A spin-1 Coulomb problem with Weyl spin–orbit coupling

In effective atomic units, H = ½p² + 0.6S·p − 1/r, with spin-1 matrices S. Enclose E, the second level with total angular momentum J = 1, in the 3D continuum.

Bounds are rounded outwards (lower ones down, upper ones up), and each ε up to which W ≥ 0 is proved is rounded down. Gaps and percentages come from the printed numbers.

Without the attraction, H₀ has the lowest band ½p² − √((0.6p_x)² + (0.6p_y)² + (0.6p_z)²). Its minimum is at |p| = 0.6, where the energy is E₀ = −0.6²/2 = −0.18.

Giving 0.225p² to the attraction puts its second level in this sector, n = 2, at −0.125/0.45. Then the band of H₀ − 0.225p² starts at −0.6²/1.1 = −18/55. Together, E ≥ −0.6051.

To prove E ≥ ε, show that H − ε has at most one negative eigenvalue. For a share t of the kinetic energy, write H − ε = [t(p² + λ²)/2 − 1/r] + W. The bracket is diagonal in the Sturmians, which are Coulomb functions with the common exponent λ and ⟨1/r⟩ = 1, here times i^ℓ. Its entries are tλn − 1, with n = radial nodes + ℓ + 1, so only the first few are negative. If W ≥ 0, then W ≥ WP(PWP)⁻¹PW for any projector P (Aronszajn), and with P on a few Sturmians that leaves a finite matrix.

Now P takes all Sturmians with n ≤ N. The upper bound is Rayleigh–Ritz's in the same shells, with its own λ, and both are checked in interval arithmetic.
N | functions | λ | t | lower | upper | gap/binding | seconds, given λ
2 | 3 | 1 | 0.39 | −0.50 | −0.12 | 1.9 | 0.008
3 | 6 | 0.8 | 0.4 | −0.431 | −0.298 | 0.67 | 0.008
5 | 12 | 0.8 | 0.34 | −0.3854 | −0.3739 | 0.058 | 0.008
7 | 18 | 0.8 | 0.337 | −0.37994 | −0.37922 | 0.0036 | 0.01
10 | 27 | 0.8 | 0.337 | −0.3796259 | −0.3796174 | 4.3e-5 | 0.01
14 | 39 | 0.8 | 0.33 | −0.379622650 | −0.379622632 | 9.0e-8 | 0.009
The binding energy obeys 0.199622632 ≤ E₀ − E ≤ 0.199622650, and relative gaps use its lower end. The earlier lower bound falls short of the best upper one by 113% (shared kinetic energy).

At N = 10 and λ = 0.8, a small t leaves more Sturmians with tλn < 1, and a large t makes W ≥ 0 fail sooner:
t | 1/(tλ) | W ≥ 0 is proved up to ε = | lower
0.03 | 41.7 | −0.1952 | none found
0.08 | 15.6 | −0.2213 | none found
0.2 | 6.25 | −0.2890 | −0.379647
0.337 | 3.71 | −0.3794 | −0.3796259
0.66 | 1.89 | −0.7407 | −0.741

The best Ritz function's moments (uncertified) are ⟨1/r⟩ ≈ 0.318, ⟨r⟩ ≈ 4.15 and ⟨S·p⟩ ≈ −0.735. The weights of ℓ = 0, 1 and 2 are 0.4379, 0.4557 and 0.1064.

Other levels, bounded the same way:
sector | level | lower | upper | level − E ≥ | ≤
J = 2 | 1 | −0.44694 | −0.44693 | −0.06732 | −0.06730
J = 3 | 1 | −0.35543 | −0.35542 | 0.02419 | 0.02421
J = 1 | 1 | −0.81763 | −0.81760 | −0.43801 | −0.43797

Varying a factor on the coupling:
factor | E₀ | binding at least | at most
0.3 | −0.0162 | 0.13871 | 0.13872
0.7 | −0.0882 | 0.17400 | 0.17401
1 | −0.18 | 0.19962 | 0.19963
1.4 | −0.3528 | 0.22956 | 0.22957